Closed walks for free fermions on a graph of six sites and ten bonds

Each site has one fermion mode, and the number of particles is free. Enclose the lowest eigenvalue E₀ of
  (a) H = (−c₁†c₂ − c₁†c₃ − c₁†c₄ − c₂†c₄ − c₂†c₅ − c₂†c₆ − c₃†c₄ − c₃†c₅ − c₃†c₆ − c₄†c₆ + h.c.) + 2c₂†c₂ + 2c₃†c₃ + 2c₄†c₄ + c₅†c₅
  (b) H = (−c₁†c₂ − c₁†c₃ − c₁†c₄ − c₂†c₄ − c₂†c₅ − c₂†c₆ − c₃†c₄ − c₃†c₅ − c₃†c₆ − c₄†c₆ + h.c.) + c₁†c₁ + c₂†c₂ + c₃†c₃ + c₄†c₄ − c₅†c₅ + c₆†c₆
  (c) H = (−c₁†c₂ − c₁†c₃ − c₁†c₄ − 3c₂†c₄ − 3c₂†c₅ − c₂†c₆ − 3c₃†c₄ − 3c₃†c₅ − c₃†c₆ − c₄†c₆ + h.c.)

Bounds, including intermediate ones, are rounded outwards (lower ones down, upper ones up). Percentages come from the rounded numbers as printed.

(a) Let T be the one-particle matrix. Filling its negative levels gives E₀ = (tr T − S)/2, with S = tr |T|. S is bounded through the traces of powers of T, which are sums over closed walks. Here tr T = 7. Applied to each site's unit vector, T, T² and T³ give
  site 1 (and 6, in another order): (0, −1, −1, −1, 0, 0), (3, −1, −1, 0, 2, 3), (2, −10, −10, −4, 4, 2)
  site 2 (and 3): (−1, 2, 0, −1, −1, −1), (−1, 8, 4, −2, −3, −1), (−10, 23, 15, −14, −15, −10)
  site 4: (−1, −1, −1, 2, 0, −1), (0, −2, −2, 8, 2, 0), (−4, −14, −14, 20, 6, −4)
  site 5: (0, −1, −1, 0, 1, 0), (2, −3, −3, 2, 3, 2), (4, −15, −15, 6, 9, 4)
Their squared norms add up to tr T² = 2·3 + 2·8 + 8 + 3 = 33, tr T⁴ = 2·24 + 2·95 + 76 + 39 = 353 and tr T⁶ = 2·240 + 2·1375 + 860 + 599 = 4689. By Hölder's inequality, √((tr T²)³/tr T⁴) ≤ S ≤ √(n tr T²) for n sites. That is √(33³/353) ≤ S ≤ √(6·33), or 10.0898 ≤ S ≤ 14.0713.

By the rows' sums of absolute values, every level has a size x between 0 and 6. Sum over the levels a polynomial that is nonnegative there, and whose only odd power is x:
  (x − 2)²(6 − x)(x + 10) = −x⁴ + 72x² − 256x + 240, so S ≤ (−353 + 72·33 + 240·6)/256 = 3463/256 ≤ 13.5274
  (x² − 5x + 5)²(x² + 10x + 30) = x⁶ − 35x⁴ + 575x² − 1250x + 750, so S ≤ (4689 − 35·353 + 575·33 + 750·6)/1250 = 12.6472
  x(x − 3)²(6 − x)(2x² + 24x + 81) = −2x⁶ + 117x⁴ − 2349x² + 4374x, so S ≥ (2·4689 − 117·353 + 2349·33)/4374 = 2533/243 ≥ 10.4238
Finally, E₀ = (7 − S)/2.

Hence −2.8236 ≤ E₀ ≤ −1.7119, a gap of 21% of the upper bound's depth below the spectrum's mean (at 7/2). Numerically (uncertified) E₀ ≈ −2.3234, so the upper bound has 55% of the slack.

(b) Here tr T = 4. Applied to each site's unit vector, T, T² and T³ give
  site 1 (and 6): (1, −1, −1, −1, 0, 0), (4, −1, −1, 0, 2, 3), (6, −10, −10, −5, 0, 5)
  site 2 (and 3): (−1, 1, 0, −1, −1, −1), (−1, 5, 4, 0, 0, −1), (−10, 7, 6, −7, −9, −10)
  site 4: (−1, −1, −1, 1, 0, −1), (0, 0, 0, 5, 2, 0), (−5, −7, −7, 5, −2, −5)
  site 5: (0, −1, −1, 0, −1, 0), (2, 0, 0, 2, 3, 2), (0, −9, −9, −2, −3, 0)
So tr T² = 2·4 + 2·5 + 5 + 3 = 26, tr T⁴ = 2·31 + 2·43 + 29 + 21 = 198 and tr T⁶ = 2·286 + 2·415 + 177 + 175 = 1754. By Hölder's inequality, √(26³/198) ≤ S ≤ √(6·26), or 9.4216 ≤ S ≤ 12.4900.

Now x ≤ 5:
  (x − 2)²(5 − x)(x + 9) = −x⁴ + 57x² − 196x + 180, so S ≤ (−198 + 57·26 + 180·6)/196 = 591/49 ≤ 12.0613
  (x² − 4x + 3)²(x² + 8x + 19) = x⁶ − 23x⁴ + 235x² − 384x + 171, so S ≤ (1754 − 23·198 + 235·26 + 171·6)/384 = 271/24 ≤ 11.2917
  x(2x − 5)²(5 − x)(8x² + 80x + 225) = −32x⁶ + 1300x⁴ − 18125x² + 28125x, so S ≥ (32·1754 − 1300·198 + 18125·26)/28125 ≥ 9.5992
Finally, E₀ = (4 − S)/2.

Hence −3.6459 ≤ E₀ ≤ −2.7996, a gap of 18% of the upper bound's depth below the spectrum's mean (at 2). Numerically E₀ ≈ −3.5559, so the upper bound has 89% of the slack.

(c) Here tr T = 0. Applied to each site's unit vector, T, T² and T³ give
  site 1 (and 6): (0, −1, −1, −1, 0, 0), (3, 3, 3, 6, 6, 3), (−12, −42, −42, −24, −18, −12)
  site 2 (and 3): (−1, 0, 0, −3, −3, −1), (3, 20, 20, 2, 0, 3), (−42, −12, −12, −126, −120, −42)
  site 4: (−1, −3, −3, 0, 0, −1), (6, 2, 2, 20, 18, 6), (−24, −126, −126, −24, −12, −24)
  site 5: (0, −3, −3, 0, 0, 0), (6, 0, 0, 18, 18, 6), (−18, −120, −120, −12, 0, −18)
So tr T² = 2·3 + 2·20 + 20 + 18 = 84, tr T⁴ = 2·108 + 2·822 + 804 + 720 = 3384 and tr T⁶ = 2·4716 + 2·34092 + 33624 + 29592 = 140832. By Hölder's inequality, √(84³/3384) ≤ S ≤ √(6·84), or 13.2343 ≤ S ≤ 22.4500.

Now x ≤ 8:
  (2x − 5)²(8 − x)(x + 13) = −4x⁴ + 491x² − 2205x + 2600, so S ≤ (−4·3384 + 491·84 + 2600·6)/2205 = 4812/245 ≤ 19.6409
  (x² − 7x + 4)²(x² + 14x + 53) = x⁶ − 86x⁴ + 2253x² − 2744x + 848, so S ≤ (140832 − 86·3384 + 2253·84 + 848·6)/2744 ≤ 16.0890
Finally, E₀ = −S/2.

Hence −8.0445 ≤ E₀ ≤ −6.6171, a gap of 22% of the upper bound's depth below the spectrum's mean (at 0). Numerically E₀ ≈ −7.3779, so the upper bound has 53% of the slack.